A band-filling lower bound for the Hubbard model on the anisotropic triangular lattice at n = 1

Spin-½ electrons move on an infinite two-dimensional lattice. The bond vectors, in the lattice basis, are of two types:
  α (sides): (1,0), (0,1), with t = 1
  β (one diagonal): (1,1), with t = 0.7
Each site has six bonds.

  H = −Σ_bonds t T_ij + Σ_sites U d_i,

with T_ij = Σ_σ (c†_iσ c_jσ + h.c.), n_i = n_i↑ + n_i↓ and d_i = n_i↑ n_i↓. Here U = 8. There is n = 1 electron per site, and e is the ground-state energy per site. How well does Pauli's principle for the Hubbard operators bound e?

Bounds are rounded outwards (lower ones down, upper ones up). Gaps and percentages come from the printed numbers.

All sites are equivalent, so a ground state averaged over lattice symmetries and spin rotations has ⟨n_iσ⟩ = 1/2. Split c_σ into ξ_σ = c_σ(1 − n_−σ) and η_σ = c_σ n_−σ. Their mean anticommutators are 1/2 and 1/2, with no cross term. On a site Σ_σ η†η = 2d and ξ†η = 0, so for any μ and λ, H − μN is a quadratic form in (ξ, η). Each level ε of the hopping matrix gives it the block [[ε − μ, ε − λ], [ε − λ, ε − μ + 4]]. Since 0 ≤ A†A ≤ {A, A†} for any sum A of these operators, the matching block of occupations lies between 0 and diag(1/2, 1/2). Its least energy f is the sum of the negative eigenvalues of that diagonal matrix times the form's block. They solve E² − τE + D = 0, with τ the product's trace and D its determinant. With both spins,
  e ≥ μ + 2 avg f(ε),
where avg is the mean over the levels.

The band is ε = −2 cos k₁ − 2 cos k₂ − 1.4 cos(k₁ + k₂). Let w sum the products of t over the walks of j steps from the origin to each site. By j:
    1: 1 on (−1,0), (0,−1), (0,1), (1,0); 0.7 on (−1,−1), (1,1). Σw² = 4.98.
    2: 4.98 on (0,0); 2 on (−1,−1), (−1,1), (1,−1), (1,1); 1.4 on (−2,−1), (−1,−2), (−1,0), (0,−1), (0,1), (1,0), (1,2), (2,1); 1 on (−2,0), (0,−2), (0,2), (2,0); 0.49 on (−2,−2), (2,2). Σw² = 60.9606.
    3: 11.94 on 4 sites; 9.429 on (−1,−1), (1,1); 8.4 on (0,0); 4.47 on 4 sites; 4.2 on 8 sites; 3 on 4 sites; 2.1 on 4 sites; 1.47 on 4 sites; 1 on 4 sites; 0.343 on (−3,−3), (3,3). Σw² ≈ 1106.2.
    4: 60.9606 on (0,0); 41.64 on (−1,−1), (1,1); 37.716 on 4 sites; 35.76 on (−1,1), (1,−1); 29.316 on 4 sites; 24.82 on 4 sites; 18.7204 on (−2,−2), (2,2); 11.2 on 4 sites; 9.88 on 4 sites; 9.772 on 4 sites; 8.4 on 4 sites; 6 on (−2,2), (2,−2); 5.88 on (−3,−3), (3,3); 4 on 4 sites; 2.94 on 4 sites; 2.8 on 4 sites; 1.372 on 4 sites; 1 on 4 sites; 0.2401 on (−4,−4), (4,4). Σw² ≈ 23873.
The moment M_j = avg ε^j is (−1)^j w at the start, and M_2j = Σw². These and longer walks give M_1 = 0, M_2 = 4.98, M_3 = −8.4, M_4 = 60.9606, M_5 = −209.16, M_6 ≈ 1106.2, M_7 ≈ −4809.9 and M_8 ≈ 23873. Numbers marked ≈ are rounded from exact fractions, which the later steps use.

A site's |t| add up to 5.4, so x = ε/5.4 lies in [−1, 1], and any polynomial p(x) ≤ f there gives a bound. It suffices that p ≤ 0, p ≤ τ and p² − τp + D ≥ 0, which exact root isolation confirms. The mean of x^j is M_j/5.4^j, shown rounded where it is long.
  μ = 1.8, λ = 0: τ = ε + 0.2, D = 0.1ε − 0.99, p = −2.433x² + 2.7x − 0.983, and 1.8 + 2(−0.983 − 2.433 × 83/486) gives e ≥ −0.9971.
  μ = 1.7, λ = 0.4: τ = ε + 0.3, D = 0.35ε − 1.0175, p = 0.378x⁴ − 0.818x³ − 2.717x² + 3.19x − 0.907, and 1.7 + 2(−0.907 − 2.717 × 83/486 − 0.818 × (−0.053346) + 0.378 × 0.071693) gives e ≥ −0.9006.
  μ = 2.2, λ = 0.3: τ = ε − 0.2, D = 0.05ε − 1.0125, p = −1.111x⁶ + 0.328x⁵ + 2.435x⁴ − 0.512x³ − 3.234x² + 3.06x − 1.122, and 2.2 + 2(−1.122 − 3.234 × 83/486 − 0.512 × (−0.053346) + 2.435 × 0.071693 + 0.328 × (−0.045552) − 1.111 × 0.044614) gives e ≥ −0.8739.
For the last, with each entry rounded from its exact value:
ε | τ | D | roots | f | p
−5.4 | −5.600 | −1.283 | −5.820, 0.220 | −5.820 | −5.908
−4.05 | −4.250 | −1.215 | −4.519, 0.269 | −4.519 | −4.525
−2.7 | −2.900 | −1.148 | −3.253, 0.353 | −3.253 | −3.272
−1.35 | −1.550 | −1.080 | −2.071, 0.521 | −2.071 | −2.072
0 | −0.200 | −1.013 | −1.111, 0.911 | −1.111 | −1.122
1.35 | 1.150 | −0.945 | −0.554, 1.704 | −0.554 | −0.558
2.7 | 2.500 | −0.878 | −0.312, 2.812 | −0.312 | −0.319
4.05 | 3.850 | −0.810 | −0.200, 4.050 | −0.200 | −0.212
5.4 | 5.200 | −0.743 | −0.139, 5.339 | −0.139 | −0.156

Upper bounds come from trial states. Uncorrelated sites, filled at random so as to minimize just the on-site terms, have energy 0. A Hartree–Fock state in a doubled cell (local spins up to 0.45, hardly any net spin) gives e ≤ −0.4658. Separate strips holding 5/6 of the bonds, in matrix-product states of bond dimension 120, give e ≤ −0.4724. A gap is the distance from a lower bound to −0.4724, relative to the energy 0.4724 gained over the uncorrelated sites.

Higher degrees use longer walks:
highest degree allowed | μ | λ | lower bound | gap | seconds
2 | 1.8 | 0 | −0.9971 | 111% | 0.2
4 | 1.7 | 0.4 | −0.9006 | 91% | 0.1
6 | 2.2 | 0.3 | −0.8739 | 85% | 0.2
8 | 2.28 | 0.34 | −0.8600 | 82% | 0.2
12 | 2.67 | 0.33 | −0.8590 | 82% | 0.5
16 | 2.6 | 0.33 | −0.8589 | 82% | 0.6
24 | 2.57 | 0.33 | −0.8589 | 82% | 3

Bounding the two parts of H separately gives −1.8171 for the free band (at degree 24) and 0 for the on-site term, a gap of 285%. The table's last row closes 71% of that. With λ = μ, so that no multiple of ξ†η = 0 is added to H − μ Σ c†c, degree 24 gives −1.2082 in place of −0.8589.

Anderson's bound instead spreads one cell of H − μN over equivalent terms of an operator h on the sites 00 01 02 10 11 12, numbered from 1, and takes its lowest level over all particle numbers. Sites are named by position, so 10 is the site at (1,0). The best weights, at μ = 4.18, round to
  h = −0.68(T_12 + T_56)/2 − 0.34(T_14 + T_36)/2 − 0.47(T_23 + T_45)/2 − 0.51 T_25 − 0.7(T_15 + T_26)/2 + 2.22(d_1 + d_6)/2 + 5.05(d_2 + d_5)/2 + 0.73(d_3 + d_4)/2 − (n_1 + n_6)/2 − 2.78(n_2 + n_5)/2 − 0.4(n_3 + n_4)/2.
With 0, 1, 2, … electrons the lowest levels are about 0.00, −2.22, −3.94, −4.49, −4.96, −5.066, −5.089, −4.97, −4.77, −4.16, −3.35, −2.04, −0.36. The proved minimum gives e ≥ −5.0886 + 4.18 = −0.9086. A separate certificate, not shown, has less rounded coefficients, and its own minimum over all particle numbers gives −0.9081.
Below, U varies, and new upper bounds are from mean-field states.
U | separate parts | degree 24 | cluster | upper bound
2 | −1.8171 | −1.4275 | −1.8340 | −1.3034
4 | −1.8171 | −1.1769 | −1.4583 | −0.8101
8 | −1.8171 | −0.8589 | −0.9081 | −0.4724
16 | −1.8171 | −0.5395 | −0.4777 | −0.2452
32 | −1.8171 | −0.2980 | −0.2391 | −0.1243
The cluster beats the degree-24 bound at U = 16 and 32.

Result: −0.8589 ≤ e ≤ −0.4724, a gap of 82%. The lower bound comes from band filling at degree 16, by a separate certificate that is not shown. The best mean-field energy found, −0.4658, is too high by 0.0066 to 0.3931.